The vorticity at which a superconducting ring nucleates in a non-uniform field

The linearized Ginzburg–Landau operator H = (−i∇ − A)² acts on the continuum ring 2/3 < r < 1, with ∂ψ/∂r = 0 at r = 2/3 and ∂ψ/∂r = 0 at r = 1. The field is B = 2 + 4r², in the hole too, plus a line of 0.25 flux quanta at the centre, so A_φ = 0.25/r + r + r³. Which angular factor e^(imφ) has the lowest level E, and what is E?

Bounds, including those on the potential, are rounded outwards (lower ones down, upper ones up). Gaps come from the printed numbers.

The enclosed flux is Φ = 0.25 + r² + r⁴ quanta, and sector m has the potential (m − Φ)²/r². Since 289/324 ≤ Φ ≤ 2.25, any m < 0 or m > 3 has a higher potential everywhere than the nearer of those two, and can't be lowest. Put r = 2/3 + (1/3)x and call the radial function f(x). For f > 0 obeying the boundary conditions, a sector's lowest level lies within the range of Hf/f (Barta). When its numerator and denominator are expanded in x^j(1 − x)^(n − j), with n the larger degree, Hf/f is a weighted mean of the ratios of their coefficients. Numerical solutions suggest separating the sectors at 0.61.

The potential alone exceeds 1.7 for m = 0.

m = 1: Hf = [−(419904 + 419904x + 104976x²)f″ − (209952 + 104976x)f′ + (1225 − 19040x + 64744x² + 69568x³ + 34552x⁴ + 10624x⁵ + 2080x⁶ + 256x⁷ + 16x⁸)f]/(46656 + 46656x + 11664x²), with f′(1) = 0 and f′(0) = 0.
  f = 78 − x² − 2x³ + 2x⁴, f′ = −2x − 6x² + 8x³,
  Hf/f = (935358 + 4813440x + 1689575x² − 4424850x³ − 688390x⁴ + 591536x⁵ + 118040x⁶ + 79376x⁷ + 47024x⁸ + 16832x⁹ + 3632x¹⁰ + 480x¹¹ + 32x¹²)/(3639168 + 3639168x + 863136x² − 139968x³ − 11664x⁴ + 69984x⁵ + 23328x⁶).
The ratios are 935358/3639168 ≈ 0.26, 16037736/47309184 ≈ 0.34, 116371043/281079072 ≈ 0.41, 482988860/1009262592 ≈ 0.48, 1292738645/2439420624 ≈ 0.53, 2367777552/4181660640 ≈ 0.57, 3056187294/5213574720 ≈ 0.59, 2807514648/4764347424 ≈ 0.59, 1823448024/3167919072 ≈ 0.58, 816571368/1495161504 ≈ 0.55, 239257071/475634592 ≈ 0.50, 41229324/91609056 ≈ 0.45, 3182085/8083152 ≈ 0.39, all below 0.61.

m = 2: Hf = [−(419904 + 419904x + 104976x²)f″ − (209952 + 104976x)f′ + (128881 − 195296x − 20792x² + 48832x³ + 31960x⁴ + 10624x⁵ + 2080x⁶ + 256x⁷ + 16x⁸)f]/(46656 + 46656x + 11664x²).
  f = 82 + 9x² − 10x³ + 3x⁴, f′ = 18x − 30x² + 12x³,
  Hf/f = (3009970 − 2157440x + 12052105x² − 7230378x³ − 265653x⁴ + 932688x⁵ − 92496x⁶ − 56496x⁷ + 9672x⁸ + 13376x⁹ + 3824x¹⁰ + 608x¹¹ + 48x¹²)/(3825792 + 3825792x + 1376352x² − 46656x³ − 221616x⁴ + 23328x⁵ + 34992x⁶).
The ratios are 3009970/3825792 ≈ 0.787, 33962200/49735296 ≈ 0.683, 186978285/295962336 ≈ 0.632, 656824872/1065809664 ≈ 0.616, 1610963220/2586317040 ≈ 0.623, 2856707496/4454271648 ≈ 0.641, 3707063334/5581655568 ≈ 0.664, 3517360200/5126794560 ≈ 0.686, 2410282494/3425261904 ≈ 0.704, 1160521344/1623278880 ≈ 0.715, 372347685/517986576 ≈ 0.719, 71488656/99937152 ≈ 0.715, 6219828/8817984 ≈ 0.705, all above 0.61.

m = 3: Hf = [−(419904 + 419904x + 104976x²)f″ − (209952 + 104976x)f′ + (466489 − 371552x − 106328x² + 28096x³ + 29368x⁴ + 10624x⁵ + 2080x⁶ + 256x⁷ + 16x⁸)f]/(46656 + 46656x + 11664x²).
  f = 6 + 3x² − 2x³, f′ = 6x − 6x²,
  Hf/f = (279510 − 969600x + 5800347x² + 10510x³ + 600328x⁴ + 360688x⁵ + 44392x⁶ − 25328x⁷ − 14912x⁸ − 3392x⁹ − 464x¹⁰ − 32x¹¹)/(279936 + 279936x + 209952x² + 46656x³ − 58320x⁴ − 23328x⁵).
The ratios are 279510/279936 ≈ 1.00, 2105010/3359232 ≈ 0.63, 11477397/18405792 ≈ 0.62, 54700783/60722784 ≈ 0.90, 185383200/133844400 ≈ 1.39, 417604032/206627760 ≈ 2.02, 631042110/227576304 ≈ 2.77, 646820154/178494192 ≈ 3.62, 446137794/97522704 ≈ 4.57, 199108854/35283600 ≈ 5.64, 52100901/7593264 ≈ 6.86, 6082047/734832 ≈ 8.28, all above 0.61.

So the ground state has m = 1. Polynomials fitted to flatten Hf/f about the numerical energies, checked exactly, for it and for m = 2, which lies about 0.201 higher:
degree | E ≥ | E ≤ | m = 2 level ≥ | ≤ | E's gap/splitting | seconds
3 | 0.33 | 0.81 | 0.3 | 1.5 | 2.4 | 0.01
4 | 0.474 | 0.497 | 0.641 | 0.736 | 0.11 | 0.01
6 | 0.48480 | 0.48494 | 0.6839 | 0.6876 | 7.0e-4 | 0.02
8 | 0.4848675 | 0.4848691 | 0.685660 | 0.685730 | 8.0e-6 | 0.03

The candidate sectors' lowest levels are about 3.192 (m = 0), 0.485 (m = 1), 0.686 (m = 2) and 3.742 (m = 3). The commutator bound H ≥ B would claim 34/9, which is false here: it omits a boundary term.

The lowest sector as B is scaled, with the flux line fixed:
factor | m | lower | upper
0.3 | 1 | 0.2481 | 0.2482
0.55 | 1 | 0.0805 | 0.0806
0.85 | 1 | 0.2497 | 0.2498
1 | 1 | 0.4848 | 0.4849
1.1 | 2 | 0.5570 | 0.5571
So E is lower at factor 0.55 than at 0.3, although the field is stronger.